Ground state of 8 logarithmic charges on the interval (0, 1) beside 2 fixed charges

8 classical unit charges move on the interval (0, 1), with the pair energy −ln|x − x′|. Each also has the energy U(x) = −3 ln|x| − 3 ln|x − 1|, from a charge 3 fixed at 0 and a charge 3 fixed at 1. Find the lowest energy E₀, and how close small clusters come to it from below.

Bounds are rounded outwards (lower ones down, upper ones up). Gaps come from the printed bounds.

With the order fixed, every term is convex, so the energy lies above its tangent plane and a stationary point is that sector's minimum. Following Stieltjes, let y = Π(x − x_i). The force on x_i from the other mobile charges is y″/(2y′), and must equal U′ = −3/x − 3/(x − 1). So (x² − x)y″ + (12x − 6)y′ vanishes at all 8 zeros of y, and is a multiple of y. The leading power fixes the factor as 152.

The operator acts as x ↦ 12x − 6, x² ↦ 26x² − 14x, x³ ↦ 42x³ − 24x², x⁴ ↦ 60x⁴ − 36x³, x⁵ ↦ 80x⁵ − 50x⁴, x⁶ ↦ 102x⁶ − 66x⁵, x⁷ ↦ 126x⁷ − 84x⁶, x⁸ ↦ 152x⁸ − 104x⁷. Matching powers from the top, each coefficient is the one before times −4, −42/25, −11/12, −25/46, −18/55, −4/21, −1/10, −3/76, so y is proportional to the shifted Jacobi polynomial 10925x⁸ − 43700x⁷ + 73416x⁶ − 67298x⁵ + 36575x⁴ − 11970x³ + 2280x² − 228x + 9, with zeros at 0.107, 0.204, 0.316, 0.438, 0.562, 0.684, 0.796, 0.893.

The energy needs only symmetric functions. The discriminant Π(x_i − x_j)² is 2⁸·3¹²·5⁻²¹·19⁻⁷·23⁻¹¹, while |y(0)| = 3²·5⁻²·19⁻¹·23⁻¹ and |y(1)| = 3²·5⁻²·19⁻¹·23⁻¹. So
E₀ = −4 ln 2 − 18 ln 3 + 22.5 ln 5 + 9.5 ln 19 + 11.5 ln 23,
which lies between 77.695096 and 77.695097.

Cluster bounds, for comparison. Averaging over all subsets of m charges, E is 56/(m(m − 1)) times the mean energy of a subset in the weaker field tU, with t = (m − 1)/7. The same equation gives a subset's minimum. The last column is the gap per pair, relative to the unit coupling.
m | t | polynomial | best positions | minimum | factor | lower bound | gap
2 | 1/7 | 19x² − 19x + 3 | 0.197, 0.803 | 2.08140 | 28 | 58.279 | 69%
3 | 2/7 | 30x³ − 45x² + 19x − 2 | 0.158, 0.5, 0.842 | 7.17188 | 28/3 | 66.937 | 38%
4 | 3/7 | 2698x⁴ − 5396x³ + 3648x² − 950x + 75 | 0.139, 0.368, 0.632, 0.861 | 15.22961 | 14/3 | 71.071 | 24%
5 | 4/7 | 16102x⁵ − 40255x⁴ + 37350x³ − 15770x² + 2945x − 186 | 0.126, 0.298, 0.5, 0.702, 0.874 | 26.29082 | 14/5 | 73.614 | 15%
6 | 5/7 | 84911x⁶ − 254733x⁵ + 300295x⁴ − 176035x³ + 53295x² − 7733x + 407 | 0.118, 0.254, 0.415, 0.585, 0.746, 0.882 | 40.37891 | 28/15 | 75.373 | 8.3%
7 | 6/7 | … | 0.112, 0.225, 0.358, 0.5, 0.642, 0.775, 0.888 | 57.50983 | 4/3 | 76.679 | 3.6%